Delsarte–Yudin bounds for 142 particles on the sphere S⁴ with the Gaussian core exp(−3r²)

N = 142 classical particles lie on the unit sphere in ℝ⁵, and r is the chord between two. The energy E sums exp(−3r²) over all 10011 pairs, and E₀ is its minimum.

Bounds are rounded outwards (lower ones down, upper ones up). Gaps come from the printed bounds, and shares of the gap are rounded so that they add up.

With t = x·y = 1 − r²/2, a pair has f(t) = exp(6t − 6). The zonal polynomials of S⁴ are P₁ = t, P₂ = (5t² − 1)/4, P₃ = (7t³ − 3t)/4, P₄ = (21t⁴ − 14t² + 1)/8, P₅ = (33t⁵ − 30t³ + 5t)/8, P₆ = (429t⁶ − 495t⁴ + 135t² − 5)/64, … By the addition theorem, each structure factor S_k = 1 + (1/71) Σ_pairs P_k(t) is a sum of squares. For h = Σ c_k P_k,
E = 10082 c₀ − 71 h(1) + Σ_pairs (f − h) + 71 Σ_(k≥1) c_k S_k,
so E₀ ≥ 10082 c₀ − 71 h(1) if h ≤ f and c₁, c₂, … ≥ 0.

Where should h touch f? The uniform moments are ⟨t^j⟩ = 0, 1/5, 0, 3/35, 0, 1/21, 0, 1/33, 0, … If S₁ to S_m vanished, a particle's 141 partners would have Σ t^j = 142⟨t^j⟩ − 1 = −1, 137/5, −1, 391/35, −1, 121/21, −1, 109/33, −1, … up to j = m. Rule m, the Gauss or Radau quadrature for these sums, puts w partners at each root t of a polynomial. As f's derivatives are nonnegative, its Hermite interpolant there is an h ≤ f. Each has c_k ≥ 0, and proves E₀ ≥ 71 Σ w f. The last column is the rule's own 1 + Σ w P_(m+1)(t), which no real configuration can make negative. All entries are calculated from the unrounded t and w.
m | polynomial | t (w) | f(t) | lower bound | S_(m+1)
1 | 141t + 1 | −0.007 (141) | 0.002375 | 23 | −34
2 | (t + 1)(175t − 33) | −1 (23.21), 0.189 (117.79) | 6.144×10⁻⁶, 0.007684 | 64 | −37
3 | 170t² + 5t − 33 | −0.456 (69.28), 0.426 (71.72) | 0.0001611, 0.03196 | 163 | −15
4 | (t + 1)(231t² − 56t − 33) | −1 (6.82), −0.276 (80.25), 0.518 (53.93) | 6.144×10⁻⁶, 0.0004740, 0.05551 | 215.2 | −16
5 | 427t³ + 35t² − 173t − 5 | −0.665 (31.4), −0.029 (73.63), 0.612 (35.97) | 4.590×10⁻⁵, 0.002085, 0.09731 | 259.4 | −7.8
6 | (t + 1)(294t³ − 63t² − 98t + 9) | −1 (2.61), −0.528 (43.45), 0.089 (66.39), 0.653 (28.54) | 6.144×10⁻⁶, 0.0001046, 0.004225, 0.1247 | 272.85 | −7.4
7 | 483t⁴ + 105t³ − 287t² − 35t + 18 | −0.781 (14.66), −0.332 (49.41), 0.209 (54.39), 0.687 (22.54) | 2.284×10⁻⁵, 0.0003380, 0.008698, 0.1525 | 278.93 | −2.9
8 | (t + 1)(297t⁴ − 3t³ − 162t² + t + 9) | −1 (1.03), −0.693 (21.14), −0.247 (49.22), 0.254 (48.88), 0.697 (20.74) | 6.144×10⁻⁶, 3.877×10⁻⁵, 0.0005620, 0.01137, 0.1619 | 279.857 | −0.22
9 | 1221t⁵ + 1155t⁴ − 690t³ − 630t² + 45t + 35 | −0.974 (1.4), −0.683 (21.45), −0.242 (48.92), 0.256 (48.56), 0.697 (20.67) | 7.162×10⁻⁶, 4.127×10⁻⁵, 0.0005814, 0.01151, 0.1623 | 279.876 | 7.7
At m = 10, the rule has a root outside (−1, 1). Rule 9 has S₁₁ = 1.2, S₁₂ = −3.4, S₁₃ = 0.54, S₁₄ = 1.8, S₁₅ = 0.86.

For an explicit h of degree 5, round the nodes to −0.7, −0.7, 0, 0, 0.6, 0.6 (doubled where h is tangent). Calculated unrounded and shown to 5 decimals, f's divided differences are
order 0: 0.00004, 0.00004, 0.00248, 0.00248, 0.09072, 0.09072
order 1: 0.00022, 0.00349, 0.01487, 0.14707, 0.54431
order 2: 0.00466, 0.01626, 0.22032, 0.66207
order 3: 0.01657, 0.15697, 0.73625
order 4: 0.108, 0.4456
order 5: 0.25969
h = 0.00004 + 0.00022(t + 0.7) + 0.00466(t + 0.7)² + 0.01657(t + 0.7)²t + 0.108(t + 0.7)²t² + 0.25969(t + 0.7)²t²(t − 0.6)
= 0.00248 + 0.01487t + 0.00443t² + 0.07687t³ + 0.31575t⁴ + 0.25969t⁵
= 0.03043 + 0.10965 P₁ + 0.17195 P₂ + 0.17883 P₃ + 0.12029 P₄ + 0.06296 P₅.
Here f − h = (t + 0.7)²t²(t − 0.6)² f⁽⁶⁾(ξ)/720 ≥ 0, h(1) = 0.67411 and E₀ ≥ 258.

Rule 9 violates S₁₂ ≥ 0. Linear programs go further, with h ≤ f proved in interval arithmetic.
degree | k > 9 held at S_k ≈ 0 | nearest shells t (w) with w ≥ 0.01, uncertified | lower bound | next S_k ≤ −0.002 (k ≤ 28) | seconds
12 | 12 | −0.134 (30.8), 0.273 (45.06), 0.699 (20.26) | 279.957 | S₁₃ = −1.4 | 0.08
13 | 11, 12, 13 | −0.037 (22.68), 0.286 (41.6), 0.7 (20.03) | 279.988 | S₁₄ = −0.61 | 0.08
14 | 11, 12, 13, 14 | −0.002 (21.73), 0.292 (39.86), 0.7 (19.94) | 280.000 | S₂₁ = −0.14 | 0.1
21 | 11, 12, 13, 14, 21 | 0.001 (21.51), 0.292 (39.75), 0.7 (19.94) | 280.000 | – | 0.1

The best of 313 numerical descents has, numerically, 142 inequivalent sites, with t from −0.958 to 0.789. Its verified energy gives 280.000 ≤ E₀ ≤ 280.470. Random positions average 347.61, so the correlation energy (the amount that the upper bound saves) is 67.14. Relative to the correlation energy, the gap is 383% at degree 1, 322% at 2, 175% at 3, 97% at 4, 31% at 5, 11% at 6, 2.3% at 7, 0.91% at 8, 0.88% at 9, 0.76% at 12, 0.72% at 13, 0.70% at 14 and 0.70% at 21.

Of the remaining gap of 0.470, Σ (f − h) supplies 50.0% (all shares are uncertified, and from unrounded values). Here the trial's pairs are assigned to the relaxed optimum's nearest shell in t:
r | partners, relaxed | partners, trial | share of gap
0.774 | 19.9 | 21.21 | 40.2%
1.190 | 39.8 | 36.48 | 8.2%
1.413 | 21.5 | 26.32 | 0.7%
1.614 | 38.1 | 21.73 | 0.1%
1.679 | 1.83 | 18.8 | 0.1%
1.842 | 17.1 | 9.42 | 0.1%
1.907 | 1.98 | 6.69 | 0.4%
2.000 | 0.79 | 0.34 | 0.2%
The S_k supply 50.0%, with 12.0% from those that the next table leaves out. Forbidding P_k at degree 21 adds the last column to the relative gap. A 0 means zero within the solvers' tolerance.
k | c_k | relaxed S_k | trial S_k | share of gap | loss
1 | 0.120 | 0 | 1.2×10⁻⁶ | under 0.1% | 414%
2 | 0.199 | 0 | 1.4×10⁻⁵ | 0.1% | 352%
7 | 0.0202 | 0 | 0.018 | 5.4% | 8.2%
8 | 0.00461 | 0 | 0.14 | 9.4% | 0.73%
9 | 0 | 0.89 | 3.0 | 0% | 0
10 | 0 | 6.3 | 2.3 | 0% | 0
11 | 0.000866 | 0 | 0.92 | 12.1% | 0.034%
12 | 0.00120 | 0 | 0.61 | 11.0% | 0.18%

No slack term can exceed the gap, so a ground state has S₁ ≤ 0.470/(71c₁) ≤ 0.056, or |Σx| ≤ 2.9.